A sum of squares for the transverse-field Ising model on a graph of six sites and six bonds

Each site has a spin ½ with Pauli matrices X, Y, Z, and a string is a product of these. Enclose the lowest eigenvalue E₀ of
  (a) H = 3Z₁Z₂ + 3Z₂Z₃ + 3Z₂Z₄ + 2Z₃Z₅ + 3Z₄Z₅ + 3Z₄Z₆ − X₁ − 2X₂ − 5X₃ − 2X₄ − 5X₅ − X₆
  (b) H = −3Z₁Z₂ − 3Z₂Z₃ − 4Z₂Z₄ − 4Z₃Z₅ − 3Z₄Z₅ − 3Z₄Z₆ − X₁ − X₂ − X₃ − X₄ − X₅ − X₆

Bounds are rounded outwards (lower ones down, upper ones up). Unless stated otherwise, percentages come from the rounded numbers as printed.

(a) Giving each term its own lowest eigenvalue, E₀ ≥ −33. The aim is to write the energy as a constant plus squares A†A, whose means cannot be negative. H is unchanged by the site permutation (1 6)(2 4)(3 5). Average the ground state over the group that this generates, and write ≃ between operators that then have equal means. Then H ≃ 6Z₁Z₂ + 6Z₂Z₃ + 3Z₂Z₄ + 2Z₃Z₅ − 2X₁ − 4X₂ − 10X₃. In A†A, two strings with real coefficients leave a cross term only if they commute, and a relative factor i reverses that. Take
  A₁ = 2 + 2Z₂Z₄ − 2X₄ + iY₄Z₆ + Z₂Z₆
    A₁†A₁ = 14 + 8Z₂Z₄ − 8X₄ + 4Z₂Z₆ + 8Z₄Z₆ ≃ 14 + 8Z₂Z₄ − 8X₂ + 4Z₁Z₄ + 8Z₁Z₂
  A₂ = 2 + Z₄Z₆ − X₆ − Z₂Z₆
    A₂² = 7 + 4Z₄Z₆ − 4X₆ − 4Z₂Z₆ − 2Z₂Z₄ ≃ 7 + 4Z₁Z₂ − 4X₁ − 4Z₁Z₄ − 2Z₂Z₄
  A₃ = 3Z₂ + 6Z₃ + Z₅ − 5iY₃
    A₃†A₃ = 71 + 36Z₂Z₃ + 6Z₂Z₅ + 12Z₃Z₅ − 60X₃
Let W = 3A₁†A₁ + 3A₂² + A₃†A₃, and compare it with the energy term by term:
operator | coefficient in W | in 6H
Z₁Z₂ | 3·8 + 3·4 = 36 | 36
Z₂Z₃ | 36 | 36
Z₂Z₄ | 3·8 + 3·(−2) = 18 | 18
Z₃Z₅ | 12 | 12
X₁ | 3·(−4) = −12 | −12
X₂ | 3·(−8) = −24 | −24
X₃ | −60 | −60
Z₁Z₄ | 3·4 + 3·(−4) = 0 | 0
Z₂Z₅ | 6 | 0
1 | 3·14 + 3·7 + 71 = 134 | 0
So 6H ≃ W − 134 − 6Z₂Z₅. As ⟨W⟩ ≥ 0 and no string's mean exceeds 1 in size, E₀ ≥ (−134 − 6)/6 = −70/3 ≥ −23.3334.

For an upper bound, take these blocks side by side (unnormalized, with Z = 1 on ↑):
  |↑↑⟩ + 7|↑↓⟩ + |↓↓⟩ on sites 1 and 2, with ⟨X₁⟩ = ⟨X₂⟩ = 14/51, ⟨Z₂⟩ = −49/51, ⟨Z₁Z₂⟩ = −47/51
  3|↑↑⟩ + 7|↑↓⟩ + 2|↓↑⟩ + 3|↓↓⟩ on sites 3 and 5, with ⟨X₃⟩ = ⟨X₅⟩ = 54/71, ⟨Z₃⟩ = 45/71, ⟨Z₅⟩ = −45/71, ⟨Z₃Z₅⟩ = −35/71
  |↑↑⟩ + 7|↑↓⟩ + |↓↓⟩ on sites 4 and 6, with ⟨X₄⟩ = ⟨X₆⟩ = 14/51, ⟨Z₄⟩ = 49/51, ⟨Z₄Z₆⟩ = −47/51
A term's mean is the product of its parts' means in the blocks. This gives ⟨H⟩ = 3·(−47/51) + 3·(−49/51)·(45/71) + 3·(−49/51)·(49/51) + 2·(−35/71) + 3·(49/51)·(−45/71) + 3·(−47/51) − 14/51 − 2·(14/51) − 5·(54/71) − 2·(14/51) − 5·(54/71) − 14/51 ≤ −22.1910.

Hence −23.3334 ≤ E₀ ≤ −22.1910, a gap of 5.1% of the trial energy's depth below the spectrum's mean (at 0). Numerically (uncertified) E₀ ≈ −22.3769, so the lower bound has 84% of the slack. Of the unrounded lower bound's slack in the ground state, in shares rounded to add up, the squares in turn hold 35%, 9%, 11%, and the leftover terms 45%.

(b) Term by term, E₀ ≥ −26. Average as before. Then H ≃ −6Z₁Z₂ − 6Z₂Z₃ − 4Z₂Z₄ − 4Z₃Z₅ − 2X₁ − 2X₂ − 2X₃. Take
  A₁ = 5 + 2iY₁Z₂ − 2iZ₁Y₂ + 2iY₂Z₄ − 2Z₁Z₃ − 4Z₁Z₄
    A₁†A₁ = 57 − 20Z₁Z₃ − 48Z₁Z₄ − 8X₁X₂ − 8X₁Z₂Z₃ − 16X₁Z₂Z₄ + 16Z₃Z₄ ≃ 57 − 20Z₁Z₃ − 48Z₁Z₄ − 8X₁X₂ − 8X₁Z₂Z₃ − 16X₁Z₂Z₄ + 16Z₂Z₅
  A₂ = 6 − 3Z₁Z₂ − Z₂Z₃ − 2Z₂Z₄ − X₁ − X₂
    A₂² = 52 − 36Z₁Z₂ − 12Z₂Z₃ − 24Z₂Z₄ − 12X₁ − 12X₂ + 6Z₁Z₃ + 12Z₁Z₄ + 4Z₃Z₄ + 2X₁Z₂Z₃ + 4X₁Z₂Z₄ + 2X₁X₂ ≃ 52 − 36Z₁Z₂ − 12Z₂Z₃ − 24Z₂Z₄ − 12X₁ − 12X₂ + 6Z₁Z₃ + 12Z₁Z₄ + 4Z₂Z₅ + 2X₁Z₂Z₃ + 4X₁Z₂Z₄ + 2X₁X₂
  A₃ = 4 + 3Z₂Z₃ − 12Z₃Z₅ + 2iZ₃Y₅ + 5Z₃Z₄
    A₃†A₃ = 198 + 24Z₂Z₃ − 96Z₃Z₅ + 40Z₃Z₄ − 72Z₂Z₅ + 30Z₂Z₄ − 48X₅ − 120Z₄Z₅ ≃ 198 − 96Z₂Z₃ − 96Z₃Z₅ − 32Z₂Z₅ + 30Z₂Z₄ − 48X₃
Let W = A₁†A₁ + 4A₂² + A₃†A₃:
operator | in W | in 24H
Z₁Z₂ | 4·(−36) = −144 | −144
Z₂Z₃ | 4·(−12) − 96 = −144 | −144
Z₂Z₄ | 4·(−24) + 30 = −66 | −96
Z₃Z₅ | −96 | −96
X₁ | 4·(−12) = −48 | −48
X₂ | 4·(−12) = −48 | −48
X₃ | −48 | −48
Z₁Z₃ | −20 + 4·6 = 4 | 0
Z₁Z₄ | −48 + 4·12 = 0 | 0
X₁X₂ | −8 + 4·2 = 0 | 0
X₁Z₂Z₃ | −8 + 4·2 = 0 | 0
X₁Z₂Z₄ | −16 + 4·4 = 0 | 0
Z₂Z₅ | 16 + 4·4 − 32 = 0 | 0
1 | 57 + 4·52 + 198 = 463 | 0
So 24H ≃ W − 463 − 30Z₂Z₄ − 4Z₁Z₃. Thus E₀ ≥ (−463 − 30 − 4)/24 = −497/24 ≥ −20.7084.

For an upper bound, take these blocks side by side:
  5|↑↑⟩ + |↓↑⟩ on sites 1 and 2, with ⟨X₁⟩ = 5/13, ⟨X₂⟩ = 0, ⟨Z₂⟩ = 1, ⟨Z₁Z₂⟩ = 12/13
  |↑↑⟩ on sites 3 and 5, with ⟨X₃⟩ = ⟨X₅⟩ = 0, ⟨Z₃⟩ = ⟨Z₅⟩ = ⟨Z₃Z₅⟩ = 1
  5|↑↑⟩ + |↑↓⟩ on sites 4 and 6, with ⟨X₄⟩ = 0, ⟨Z₄⟩ = 1, ⟨X₆⟩ = 5/13, ⟨Z₄Z₆⟩ = 12/13
This gives ⟨H⟩ = −3·(12/13) − 3 − 4 − 4 − 3 − 3·(12/13) − 5/13 − 5/13 = −264/13 ≤ −20.3076.

Hence −20.7084 ≤ E₀ ≤ −20.3076, a gap of 2.0% of the trial energy's depth below the spectrum's mean (at 0). Numerically E₀ ≈ −20.5717, so the upper bound has 66% of the slack. The squares hold 26%, 33%, 23%, and the leftover terms 18%.